Free energy of the spin-½ XY antiferromagnet on the triangle-centred kagome lattice with two types of bond at T = 3

The infinite triangle-centred kagome lattice has sites A to E in each cell (x,y). With a bare letter meaning cell 0, the bonds of type 1 are the translates of A–B, A–C(−1,0), A–E(0,−1), B–C, B–C(−1,0), B–E, B–E(0,−1), C–E and C–E(1,−1); those of type 2 are the translates of B–D, C–D and D–E. Each site has Pauli matrices X, Y, Z, and H is the sum of XᵢXⱼ + YᵢYⱼ over bonds of type 1 and (1/2) XᵢXⱼ + (1/2) YᵢYⱼ over bonds of type 2. Bound f = −T ln tr e^(−H/T) per site.

Bounds are rounded outwards (lower ones down, upper ones up). Gaps and their scale Δ come from the printed numbers, and Δ is rounded up.

Cover the lattice with copies of a tile of N sites. The product of their Gibbs states gives Nf ≤ −T ln tr e^(−H_tile/T) + ⟨cut bonds⟩ (Gibbs–Bogoliubov). For a lower bound, put bonds related by H's symmetries in one class, and divide each coupling in the tile by the share of its class that the tiles keep. H is then the mean of that tiling's symmetric images, and as f is concave in H, Nf is at least the scaled tile's free energy.

The tile 1 = E(0,−1), 2 = C(−1,0), 3 = A, 4 = B, 5 = D has these levels, with Sᶻ = ΣZᵢ/2.
Sᶻ = ±1/2: the characteristic polynomial has the factor E³ − 12E² + 19E + 100, and the levels are −2 − √5 (×2), −2.075, −2 (×2), 0, −2 + √5 (×2), 5.887, 8.188
Sᶻ = ±3/2: on ↑↑↑↑↓, ↑↑↑↓↑, ↑↑↓↑↑, ↑↓↑↑↑, ↓↑↑↑↑, [0, 1, 0, 0, 0; 1, 0, 2, 2, 2; 0, 2, 0, 2, 2; 0, 2, 2, 0, 2; 0, 2, 2, 2, 0] gives −2.327, −2 (×2), 0.285, 6.042
Sᶻ = ±5/2: 0
With them unrounded, the trace is 4e^(1.41) + 2e^(0.78) + 2e^(0.69) + 8e^(2/3) + 4 + … ≈ 50.53, and the cut bonds average zero, so f ≤ −2.3535. It lacks a class of bond, and so gives no lower bound.

These are the bounds from the tiles found to keep the most squared coupling, with times that leave out that search.
N | bonds kept | f ≥ | f ≤ | time
5 | 7 of 12 | – | −2.3535 | <0.01 s
10 | 16 of 24 | −3.1135 | −2.3856 | 0.1 s

Now order the sites by y, then x, then letter. Give each a shield, a few earlier sites, and let h be its bonds to earlier sites. By strong subadditivity, f is at least the mean over sites of ⟨h⟩ − T[S(site and shield) − S(shield)]. Each term alone is at least −T ln λmax(R), where R is e^(−h/T) traced over the site.
A has the earlier neighbours C(−1,0), E(0,−1), and R has eigenvalues 2.000, 2.478 (×2), 2.957. Its shield then grows by E(1,−1), E(−1,0), E(2,−1).
B has the earlier neighbours A, C(−1,0), E(0,−1), and R has eigenvalues 2.231 (×4), 2.744 (×2), 3.773 (×2). Its shield then grows by E(1,−1), E(−1,0).
C has the earlier neighbours B, E(1,−1), and R has eigenvalues 2.000, 2.478 (×2), 2.957. Its shield then grows by E(2,−1), E(−1,0), E(3,−1).
D has the earlier neighbours C, B, and R has eigenvalues 2.000, 2.113 (×2), 2.226. Its shield then grows by E(−1,0), E(2,−1), E(−2,0).
E has the earlier neighbours D, C, B, and R has eigenvalues 2.056 (×2), 2.357 (×2), 2.543 (×2), 3.216 (×2). Its shield then grows by E(−1,0), E(2,−1).
So −(3/5) ln(2.957 × 3.773 × 2.957 × 2.226 × 3.216) gives f ≥ −3.28. The Markov entropy decomposition instead minimizes that mean over density matrices that agree wherever their images under H's symmetries overlap, with shields grown to k sites. Its gap to the best tiling's f ≤ −2.3856 is given relative to Δ = 0.437, the most that the best lower bound lets f lie below −T ln 2.
k | unknown averages | f ≥ | gap/Δ | time
2 | 20 | −2.5296 | 33% | 0.2 s
3 | 65 | −2.5284 | 33% | 0.2 s
4 | 262 | −2.5166 | 30% | 0.5 s
5 | 1189 | −2.5157 | 30% | 5 s

These are some uncertified averages in the density matrices that attain those bounds, with a dash where none of them holds the sites.
average | k = 2 | k = 3 | k = 5
⟨XX⟩ on A, B | −0.167 | −0.168 | −0.174
⟨XX⟩ on B, C | −0.209 | −0.211 | −0.205
⟨XX⟩ on B, C(−1,0) | −0.188 | −0.186 | −0.173
⟨XX⟩ on B, D | −0.088 | −0.084 | −0.089
⟨XX⟩ on A, E(1,−1) | – | 0 | −0.003
⟨XX⟩ on C(−1,0), E(1,−1) | – | 0 | −0.009
⟨XX⟩ on E(0,−1), E(1,−1) | – | 0 | −0.012
⟨XX⟩ on B, E(1,−1) | 0.522 | 0.501 | 0.032
⟨XX⟩ on B, E(2,−1) | – | 0 | 0.026

With translations as the only lattice symmetry, k = 3 gives −2.5339. For comparison, the high-temperature series −T ln 2 − (39/20)T⁻¹ + (23/10)T⁻² + (203/160)T⁻³ is no bound. It is set beside the bounds on f here.
T | k = 3 ≥ | tiles ≤ | series
12 | −8.473 | −8.421 | −8.464
6 | −4.435 | −4.344 | −4.414
3 | −2.529 | −2.385 | −2.427
3/2 | −1.697 | −1.492 | −0.942
3/4 | −1.407 | −1.127 | 3.976